From density inequalities to an energy bound: Rn¹⁹⁺

The radon ion Rn¹⁹⁺ has 67 electrons and a fixed nucleus, with H = Σᵢ(−½∇ᵢ² − 86/rᵢ) + W (continuum, nonrelativistic, atomic units), where W sums 1/rᵢⱼ over 2211 pairs. A state with density ρ has kinetic energy T ≥ K∫ρ^(5/3) with K = 2.235 (Lieb–Thirring, with Frank, Hundertmark, Jex and Nam's constant), and ⟨W⟩ ≥ D(ρ) − C∫ρ^(4/3) with C = 1.68 (Lieb–Oxford), where D is the Hartree energy. Use them to bound Rn¹⁹⁺'s lowest energy E.

Bounds are rounded outwards (lower ones down, upper ones up). Gaps and percentages come from the printed numbers.

The Hartree–Fock determinant [Kr] 4d¹⁰ 4f¹⁴ 5s² 5p⁵ ²P° gives E ≤ −21740. It has T = 21740 against K∫ρ^(5/3) = 16156, and a repulsion 372 below its Hartree energy against the allowance C∫ρ^(4/3) = 814 (ρ spherically averaged). So Lieb–Thirring gives away 5584, or 26% of T, and Lieb–Oxford 442.

Without W, Lieb–Thirring gives E ≥ −1.471 × 86² × 67^(1/3) ≥ −44188, where the exact shells give −86²(2/2 + 8/8 + 18/18 + 32/32 + 7/50) ≥ −30620. To keep W, use D(ρ) ≥ ∫Vρ − D(σ), which drops D(ρ − σ) ≥ 0. Here σ is a sum of Gaussians of charges q and radii a, with the potential V = Σq erf(r/a)/r. Then E ≥ 67μ − D(σ) + ∫min[Kρ^(5/3) − Cρ^(4/3) − (86/r − V + μ)ρ], minimized over ρ at each point. With (q, a) = (1.2, 0.0073), (7, 0.035), (22, 0.11), (36.5, 0.32) and μ = −23, E ≥ −33174. That is still 2554 below the bare shells.

Instead, apply Lieb–Thirring only to a share ε of T, just to tame the concave term, and keep the rest exact. As f(ρ) = εKρ^(5/3) − Cρ^(4/3) ≥ −C²ρ/(4εK), that costs about εT + 67C²/(4εK) = 21740ε + 21.2/ε, which suggests ε ≈ 0.031. The full bound is best at ε = 0.03, which leaves 67 electrons in h = −0.485∇² − 86/r + V − C²/(0.12K), a shift of about 10.5. Then (q, a) = (1.2, 0.01), (5.3, 0.039), (15.4, 0.11), (32.4, 0.3), (12.8, 0.61) gives D(σ) ≤ 7613.76 (the unrounded sum of self-energies near 57.4, 287, 860, 1396, 107 and cross terms near 178, 189, 146, 28.4, 789, 640, 125, 1762, 359, 688) and, per electron, the lower bounds 1s² −3300.75, 2s² −579.20, 2p⁶ −558.63, 3s² −158.40, 3p⁶ −148.73, 3d¹⁰ −130.88, 4s² −55.12, 4p⁶ −50.87, 4d¹⁰ −43.04, 4f¹⁴ −32.36, 5s² −29.10, 5p⁵ −27.47, so E ≥ −15124.11 − 7613.76 ≥ −22738.

A better line under f is a tangent to its convex envelope g, taken at the local value of σ: f(ρ) ≥ g(σ) + g′(σ)(ρ − σ). For ε = 0.044, g = f above ρ = (C/(2εK))³ = 623, where the determinant has about 18 electrons. Now h = −0.478∇² − 86/r + V + g′(σ), with (q, a) = (0.18, 0.0053), (1.2, 0.012), (5.3, 0.041), (15.3, 0.11), (33, 0.3), (12.1, 0.61). The tables give its terms at a few radii (adding V's parts as rounded), and then its filled levels beside the unscreened ones.

r | σ | V | g′(σ)
0.01 | 83700 | 18 + 91 + 143 + 157 + 124 + 22 = 555 | 216
0.03 | 10500 | 6 + 40 + 124 + 153 + 124 + 22 = 469 | 29.5
0.1 | 1150 | 2 + 12 + 53 + 123 + 120 + 22 = 332 | −5.48
0.3 | 89.5 | 0.6 + 4.0 + 17.7 + 51.0 + 92.7 + 20.7 = 186.7 | −7.18
1 | 0.655 | 0.2 + 1.2 + 5.3 + 15.3 + 33.0 + 11.9 = 66.9 | −7.18

subshell | electrons | −86²/(1.912n²) | determinant's orbital energy | level ≥
1s | 2 | −3868 | −3246 | −3184.86
2s | 2 | −967 | −572 | −564.60
2p | 6 | −967 | −552 | −546.77
3s | 2 | −430 | −154 | −153.62
3p | 6 | −430 | −144 | −144.91
3d | 10 | −430 | −126 | −128.57
4s | 2 | −242 | −48.8 | −51.52
4p | 6 | −242 | −44.3 | −47.52
4d | 10 | −242 | −36.1 | −40.00
4f | 14 | −242 | −25.0 | −29.46
5s | 2 | −155 | −20.2 | −25.80
5p | 5 | −155 | −18.3 | −24.23

With D(σ) ≤ 7679.03 (the unrounded sum of self-energies near 2.44, 47.9, 273, 849, 1448, 95.8 and cross terms near 18.6, 26.0, 28.2, 22.3, 4.03, 168, 187, 149, 26.9, 779, 652, 118, 1783, 337, 663) and ∫[σg′(σ) − g(σ)] ≤ 262.72, E ≥ −14615.29 − 7679.03 − 262.72 ≥ −22558. Other shares, with σ refitted, give:

ε | constant shift: E ≥ | tangent: E ≥ | gain
0.01 | −23703 | −23699 | 4
0.02 | −22866 | −22819 | 47
0.09 | −23721 | −22737 | 984
0.2 | −26821 | −23412 | 3409

Evaluating each step in the determinant splits the gap (uncertified):

step | constant, ε = 0.03 | tangent, ε = 0.044
Lieb–Oxford | 442 | 442
Lieb–Thirring on εT | 168 | 246
replacing f by a line | 375 | 120
D(ρ − σ) | 1 | 2
the rest (orbital relaxation, mesh and rounding) | 12 | 8

The pointwise, constant and tangent bounds miss the determinant by 53%, 4.6% and 3.8% of its energy. In the last, Lieb–Oxford causes 54% of the gap. The bound −22558 closes 91% of the bare shells' gap. Onsager's smearing, which needs no share of T, gives the best bound, E ≥ −22099. The pointwise, constant and tangent bounds took 0.7, 1 and 9 seconds, but the constant one started from the σ of Onsager's bound, which took 9.